Density-matrix conditions for a ring of 11 sites with bonds to first and second neighbours in the attractive Hubbard model

The 11 sites have one orbital each, and the 22 bonds are 1–2–…–11, 1–3, 1–10, 1–11, 2–4, 2–11, 3–5, 4–6, 5–7, 6–8, 7–9, 8–10 and 9–11. The Hamiltonian is H = −t Σ hᵢⱼ + U Σ nᵢ↑nᵢ↓, where hᵢⱼ = Σσ (c†ᵢσ cⱼσ + h.c.) hops along a bond. Here t = −1 and U = −2, so energies are in units of |t|.

We bound E₀, the lowest energy of this finite lattice model with 10 electrons and any spin, by minimizing ⟨H⟩ under conditions that every two-electron density matrix obeys. The dual solutions are verified in interval arithmetic.

Bounds are rounded outwards (lower ones down, upper ones up, after a tiny safety margin that can shift even round values). Gaps, gains and their percentages come from the printed numbers.

The one-electron levels are −2.204 (twice), −1.594 (twice), −0.479 (twice), −0.236 (twice), 2.513 (twice) and 4, so 10 free electrons leave an open shell, with two in the two orbitals at −0.479. The best determinant found gives E₀ ≤ −20.9840 and a Lanczos vector of spin 0 over 213,444 determinants gives E₀ ≤ −21.7589, a correlation energy of 0.7749.

Averaged over spin rotations and the 22 permutations of the sites that preserve H, the one- and two-electron density matrices have 222 distinct entries, which fix ⟨H⟩ and are tied by ⟨Σnᵢ⟩ = 10 and ⟨c†c(Σnᵢ − 10)⟩ = 0. Condition D asks for ⟨A†A⟩ ≥ 0 for every combination A of products cc, which gives blocks of 66 singlet and 55 triplet pairs. Alone, it lets all 45 electron pairs take the ground state of two electrons with the one-body terms divided by 9. That energy is at least −2.0840 for a singlet and −0.4897 for a triplet, so E₀ ≥ 45×(−2.0840) = −93.7800.

Q does the same for c†c†, and G for c†c less a constant, with 121 charge and 121 spin operators. T1 and T2 ask for ⟨A†A + AA†⟩ ≥ 0 with A made of ccc or of c†cc, in which three-electron terms cancel. Here their terms lie on at most two sites or on one of the 44 connected triples. Symmetry splits the blocks further.

conditions | largest block | seconds | E₀ ≥ | gap/correlation energy
DQ | 36 | 0.3 | −92.437 | 9121%
DG | 61 | 0.9 | −22.158 | 52%
DQG | 61 | 1.1 | −22.0807 | 42%
DQG + T1 | 99 | 1.8 | −22.0769 | 41%
DQG + T2 terms within a bond | 72 | 1.2 | −22.0807 | 42%
DQG + T2 terms on any two sites | 171 | 2.4 | −22.0693 | 40%
DQG + T1 + T2 | 303 | 14 | −22.0019 | 31%

The optima found violate the missing conditions by these lowest eigenvalues, for A with a unit vector of coefficients over distinct products of spin orbitals.

optimum | Q (singlet, triplet) | G (charge, spin) | T1 (spin ½, 3/2) | T2 (spin ½, 3/2)
D | −0.38, −0.38 | −5.5, −5.5 | −0.79, −0.67 | −5.2, −5.0
DQ | imposed | −4.0, −4.0 | −0.50, −0.50 | −4.0, −4.0
DG | −0.061, −0.031 | imposed | −0.020, ≥ 0 | −0.029, −0.0048
DQG | imposed | imposed | −0.0077, ≥ 0 | −0.015, −0.0068
DQG + T1 | imposed | imposed | imposed | −0.013, −0.0059

A most violated T2 operator at the DQG optimum has 0.4%, 72.8% and 26.8% of its weight on one, two and three sites. Of the 0.0788 that T1 and T2 gain together, T1 alone brings 5% and T2 within bonds 0%. Taking one block out of DQG lowers its unrounded bound by 69.786 for G's spin block, 0.041 for G's charge block, 0.036 for D's singlets, 0.023 for Q's singlets, 0.004 for D's triplets and 0.003 for Q's triplets. Some of the uncertified optimal moments compare with the symmetry-averaged trial state's as follows.

moment | DQ | DQG | all five | trial state
⟨n₁↑n₁↓⟩ | 4.057 | 0.312 | 0.305 | 0.291
⟨h₁₂⟩ | −0.166 | −0.524 | −0.527 | −0.525
⟨h₁₃⟩ | −0.123 | −0.859 | −0.862 | −0.872
⟨S₁·S₂⟩ | −0.014 | −0.024 | −0.026 | −0.029
⟨S₁·S₃⟩ | −0.008 | −0.052 | −0.054 | −0.060
natural occupation 4 | 1.000 | 1.896 | 1.899 | 1.901
natural occupation 5 | 1.000 | 0.804 | 0.810 | 0.821
natural occupation 6 | 1.000 | 0.804 | 0.810 | 0.821
natural occupation 7 | 1.000 | 0.314 | 0.315 | 0.303

As the electron number N varies, the first three rungs give these lower bounds.

N | best determinant | trial spin | E₀ ≤ | DQ | DG | DQG | last gap/correlation energy
6 | −13.768 | 0 | −14.444 | −33.614 | −14.578 | −14.575 | 19%
7 | −15.796 | 1/2 | −16.324 | −45.616 | −16.788 | −16.770 | 84%
8 | −18.100 | 0 | −18.755 | −59.530 | −18.953 | −18.944 | 29%
9 | −19.314 | 1/2 | −19.915 | −75.233 | −20.653 | −20.581 | 111%
10 | −20.9840 | 0 | −21.7589 | −92.437 | −22.158 | −22.0807 | 42%
11 | −22.240 | 1/2 | −22.856 | −110.001 | −23.608 | −23.532 | 110%
12 | −23.845 | 0 | −24.644 | −93.516 | −25.010 | −24.934 | 36%